3-state Potts model on the strained honeycomb lattice, with J₁, J₂, J₃, J₄ and J₄′

The infinite strained honeycomb lattice has sites (0,0), (0,2), repeated with periods (1,3) and (−1,3), with metric R² = 4x² + y². Each site has one of 3 colours s, and H = Σ J δ(sᵢ, sⱼ), counting each pair once, with couplings labelled by symmetry class.

class | R² | example | pairs per site
1 | 4 | (0,0) to (0,2) | 1/2
2 | 5 | (1,−1) to (0,0) | 1
3 | 13 | (0,0) to (1,3) | 2
4 | 16 | (0,0) to (2,0) | 1
4′ | 16 | (0,−4) to (0,0) | 1/2

Bound the ground-state energy per site, E₀, for (J₁, J₂, J₃, J₄, J₄′) = (−12, 2, −4, 5, 2), (5, −2, −2, 5, −2), (4, 1, 2, 2, −2) and (−12, −3, 3, 3, 2).

With spatial averages P = ⟨δ(sᵢ, sⱼ)⟩, the energy per site is E = (1/2)J₁P₁ + J₂P₂ + 2J₃P₃ + J₄P₄ + (1/2)J₄′P₄′. An inequality that holds in every state of a small cluster can be averaged over all the cluster's symmetry images. That makes it a linear constraint on these moments in any configuration, periodic or not. Below, a, b, c, … are the values on a cluster's sites, in order, and brackets give the classes of their pairs. Each step adds a constraint that the last optimum violates, and minimizes E again. The steps were picked from a wider search, with the final certificate known.

For (−12, 2, −4, 5, 2), E = −6P₁ + 2P₂ − 8P₃ + 5P₄ + P₄′. Term by term, E ≥ −14 at the moments (P₁, P₂, P₃, P₄, P₄′) = (1, 0, 1, 0, 0).
On the triangle a (0,0), b (2,0), c (1,3) [ac, bc in class 3; ab in 4], weights 1, 1, −1 give ⟨Σ N²⟩ = 3 − 4P₃ + 2P₄ ≥ 1, or L₁ = 1 − 2P₃ + P₄ ≥ 0. Here N is the total weight of the sites of one colour, and 3 integers with a given sum have the least Σ N² when as equal as possible. It was −1 at the last optimum; now linear programming gives E ≥ −10 at (1, 0, 1/2, 0, 0).
On the triangle a (1,−1), b (0,0), c (0,2) [bc in 1; ab in 2; ac in 3], weights 1, 1, −1 give ⟨Σ N²⟩ = 3 − 2P₁ + 2P₂ − 2P₃ ≥ 1, or L₂ = 1 − P₁ + P₂ − P₃ ≥ 0. It was −1/2; now E ≥ −9 at (1, 1/2, 1/2, 0, 0).
The certificate is E + 9 = 3L₁ + 2L₂ + 4(1 − P₁) + 2P₄ + P₄′, in which no term is negative. From above, a search of periodic cells suggests colour 1 where 3x − y ≡ 0, 10 mod 12; otherwise colour 2 (4-site cell). Per cell 2 of 2, 2 of 4, 4 of 8, 0 of 4 and 0 of 2 pairs are alike, which matches the optimum, so E₀ = −9.
Relative to the ordering energy (a uniformly random configuration’s energy minus this one’s), −2 + 9 = 7, the gap went 71%, 14%, 0, and dropping one constraint reopens it to 43% (L₁) or 14% (L₂). For general couplings the multipliers are (−J₂ − 2J₃)/2 on L₁, J₂ on L₂, (−J₁ − 2J₂)/2 on (1 − P₁), (J₂ + 2J₃ + 2J₄)/2 on P₄ and J₄′/2 on P₄′. Varying J₂ alone, the proof holds for 0 ≤ J₂ ≤ 6.

For (5, −2, −2, 5, −2), E = (5/2)P₁ − 2P₂ − 4P₃ + 5P₄ − P₄′. With L₁ and L₂, E ≥ −5 at (0, 1, 1/2, 0, 1).
On the sites of L₂, weights −1, 1, 1 give ⟨Σ N²⟩ = 3 + 2P₁ − 2P₂ − 2P₃ ≥ 1, or L₃ = 1 + P₁ − P₂ − P₃ ≥ 0. It was −1/2; now E ≥ −4 at (0, 1/2, 1/2, 0, 1).
The certificate is E + 4 = L₁ + 2L₃ + (1/2)P₁ + 4P₄ + (1 − P₄′). Take colour 1 where x + y ≡ 0 mod 4; otherwise colour 2 (4-site cell). Per cell 0 of 2, 2 of 4, 4 of 8, 0 of 4 and 2 of 2 pairs are alike, which matches the optimum, so E₀ = −4.
Relative to the ordering energy, 1/6 + 4 = 25/6, the gap went 24%, 0, and dropping one constraint reopens it to 24% (L₁) or 24% (L₃). As P₃ = 1/2 − (1/2)L₁ + (1/2)P₄, any configuration within ε of E₀ has 1/2 − (1/2)ε ≤ P₃ ≤ 1/2 + (1/8)ε.

For (4, 1, 2, 2, −2), E = 2P₁ + P₂ + 4P₃ + 2P₄ − P₄′. With L₁ to L₃, E ≥ −1 at (0, 0, 0, 0, 1).
On a (−1,−1), b (1,−1), c (0,0), d (0,2) [cd in 1; ac, bc in 2; ad, bd in 3; ab in 4], unit weights give ⟨Σ N²⟩ = 4 + 2P₁ + 4P₂ + 4P₃ + 2P₄ ≥ 4+1+1, or L₄ = −1 + P₁ + 2P₂ + 2P₃ + P₄ ≥ 0. It was −1; now E ≥ −1/2 at (0, 1/2, 0, 0, 1).
On a (1,−1), b (0,0), c (2,0), d (1,3) [ab, ac in 2; bd, cd in 3; bc in 4; ad in 4′], weights −1, 1, 1, 1 give ⟨Σ N²⟩ = 4 − 4P₂ + 4P₃ + 2P₄ − 2P₄′ ≥ 1+1, or L₅ = 1 − 2P₂ + 2P₃ + P₄ − P₄′ ≥ 0. It was −1; now E ≥ 1/4 at (0, 1/4, 0, 1/2, 1).
The certificate is E − 1/4 = (5/4)L₄ + (3/4)L₅ + (3/4)P₁ + (1/4)(1 − P₄′). Take colour 1 at (0,0), (2,2); colour 2 at (3,3), (1,5); otherwise colour 3, with periods (2,6), (−2,6) (8-site cell). Per cell 0 of 4, 2 of 8, 4 of 16, 0 of 8 and 4 of 4 pairs are alike, and the moments are (0, 1/4, 1/4, 0, 1), so E₀ = 1/4.
Relative to the ordering energy, 8/3 − 1/4 = 29/12, the gap went 52%, 31%, 0, and dropping one constraint reopens it to 52% (L₄) or 31% (L₅). The simpler choice of colour 1 where x − y ≡ 0 mod 3; colour 2 for 1; otherwise colour 3 (6-site cell) has moments (0, 1/2, 0, 0, 0), so the certificate's nonzero term is 1 − P₄′ = 1, and it lies (1/4)·1 = 1/4 above the lower bound.

For (−12, −3, 3, 3, 2), E = −6P₁ − 3P₂ + 6P₃ + 3P₄ + P₄′. With L₁ to L₅, E ≥ −15/2 at (1, 1/2, 0, 0, 0).
On the sites of L₂, weights 1, −1, 1 give ⟨Σ N²⟩ = 3 − 2P₁ − 2P₂ + 2P₃ ≥ 1, or L₆ = 1 − P₁ − P₂ + P₃ ≥ 0. It was −1/2; now E ≥ −6 at (1, 0, 0, 0, 0).
On the sites of L₅, unit weights give ⟨Σ N²⟩ = 4 + 4P₂ + 4P₃ + 2P₄ + 2P₄′ ≥ 4+1+1, or L₇ = −1 + 2P₂ + 2P₃ + P₄ + P₄′ ≥ 0. It was −1; now E ≥ −21/4 at (1, 1/4, 1/4, 0, 0).
The certificate is E + 21/4 = (9/2)L₆ + (3/4)L₇ + (3/2)(1 − P₁) + (9/4)P₄ + (1/4)P₄′. Take colour 1 at (0,0), (0,2); colour 2 at (1,−1), (3,3); otherwise colour 3, with periods (2,6), (−2,6) (8-site cell). Per cell 4 of 4, 2 of 8, 4 of 16, 0 of 8 and 0 of 4 pairs are alike, which matches the optimum, so E₀ = −21/4.
Relative to the ordering energy, 1/3 + 21/4 = 67/12, the gap went 40%, 13%, 0, and dropping one constraint reopens it to 40% (L₆) or 13% (L₇). For general couplings the multipliers are (2J₃ − J₂)/2 on L₆, (J₂ + 2J₃)/4 on L₇, (J₂ − J₁ − 2J₃)/2 on (1 − P₁), (4J₄ − J₂ − 2J₃)/4 on P₄ and (2J₄′ − J₂ − 2J₃)/4 on P₄′. Varying J₂ alone, the proof holds for −6 ≤ J₂ ≤ −2. Below −6 the structure is beaten by colour 1 where 3x − y ≡ 0, 10 mod 12; otherwise colour 2 (4-site cell), with moments (1, 1/2, 1/2, 0, 0). Above −2 it is beaten by colour 1 where x ≡ 0 mod 3; colour 2 for 1; otherwise colour 3 (6-site cell), with moments (1, 0, 0, 0, 1).

The searches whose results were kept took under 0.01 s, with candidate clusters and inequalities already listed.